Seven quantum particles joined as a network of 15 bonds: bounds from springs

Seven distinguishable particles of mass 1, except that number 7 has mass 10, move in the three-dimensional continuum at zero total momentum. They are bonded along 12, 15, 16, 17, 23, 26, 27, 34, 36, 37, 45, 46, 47, 56, 57, and H = Σpᵢ²/2mᵢ + Σ_bonds v(r), with ħ = 1. Bound the ground-state energy E for v = ln r and v = r.

Bounds are rounded outwards (lower ones down, upper ones up), and the constants in their formulas in the safe direction. Percentages come from the printed numbers.

If the kinetic energy is at least Σap², with each p conjugate to its bond, then E is at least the sum of the lowest levels e(a) of ap² + v. The naive split divides each particle's 1/2m equally among its bonds. Any springs kr²/2 on the bonds give a split that wastes nothing: if their ground state has ⟨r²⟩ = (3/2)D on a bond, then a = kD²/2 and p = Σₗ⟨rₗ·r⟩pₗ/⟨r²⟩ (optimized Hall–Post). In the tables D, a and e are rounded down in turn, and sums count each bond of a row. For k = 1 the normal modes' z = ω² solve (2z² − 15z + 16)(z² − 9z + 19)² = 0, and are 1.29, 3.38, 3.38, 5.62, 5.62, 6.21, so Σω = ΣD ≈ 12.05.
bonds | naive a | D | a
12, 15, 23, 34, 45 | 1/8 + 1/8 = 1/4 | 0.91116 | 0.41510
16, 26, 36, 46, 56 | 1/8 + 1/10 = 9/40 | 0.87305 | 0.38110
17, 27, 37, 47, 57 | 1/8 + 1/100 = 27/200 | 0.62492 | 0.19526

For v = ln r, scaling gives e(a) ≥ 1.04433 + (ln a)/2. The best springs obey k ∝ 1/D, solved by iteration (0.07 s) and rounded.
bond | naive e | e at k = 1 | tuned k | D | a | e
12 (×5) | 0.3511 | 0.6047 | 0.64 | 1.0723 | 0.3679 | 0.5443
16 (×5) | 0.2985 | 0.5619 | 0.66 | 1.0493 | 0.3633 | 0.5380
17 (×5) | 0.0430 | 0.2276 | 1 | 0.6909 | 0.2386 | 0.3278
Summing over bonds gives E ≥ 3.4630 (naive), 6.9710 (k = 1) and 7.0505 (tuned k). Parabolas α + 0.934 kr²/2 that touch v lie above it, so envelope theory gives Σα + (3/2)Σω ≤ −4.8334 + 15.5237 × √0.934, and E ≤ 10.1693. A Gaussian with variances sD has ⟨H⟩ ≤ 3.8810/s + 7.5 ln s + 4.8431, so E ≤ 7.4021 at s = 0.517. Write it as exp(−ρ²/4s). Any function of this hyperradius ρ sees at most −0.86245∇² + 15 ln ρ − 16.410 in 18 dimensions, the operator that reproduces those terms, so E ≤ 7.3333.
Thus 7.0505 ≤ E ≤ 7.3333. Relative to ⟨T⟩ = 7.5, the three splits fall short by 52%, 4.8% and 3.8%, and the envelope misses by 38%. Tuning the springs closes 22% of the gap left at k = 1.

For v = r, scaling gives e(a) ≥ 2.3381 a^(1/3). The best springs obey k ∝ 1/√D, solved by iteration (0.07 s) and rounded.
bond | naive e | e at k = 1 | tuned k | D | a | e
12 (×5) | 1.472 | 1.74413 | 0.82 | 0.98190 | 0.39529 | 1.71593
16 (×5) | 1.422 | 1.69515 | 0.83 | 0.94887 | 0.37364 | 1.68402
17 (×5) | 1.199 | 1.35644 | 1 | 0.65405 | 0.21389 | 1.39827
Summing over bonds gives E ≥ 20.465 (naive), 23.97860 (k = 1) and 23.99110 (tuned k). Parabolas α + 1.01 kr²/2 that touch v lie above it, so envelope theory gives Σα + (3/2)Σω ≤ 8.477 + 16.851 × √1.01, and E ≤ 25.413. A Gaussian with variances sD has ⟨H⟩ ≤ 4.2128/s + 22.132 √s, so E ≤ 24.061 at s = 0.525. Functions of its hyperradius see at most −0.93618∇² + 5.2895 ρ in 18 dimensions, so E ≤ 24.046.
Thus 23.99110 ≤ E ≤ 24.046. Relative to the best upper bound, the three splits fall short by 15%, 0.28% and 0.23%, and the envelope misses by 5.7%. Tuning the springs closes 19% of the gap left at k = 1.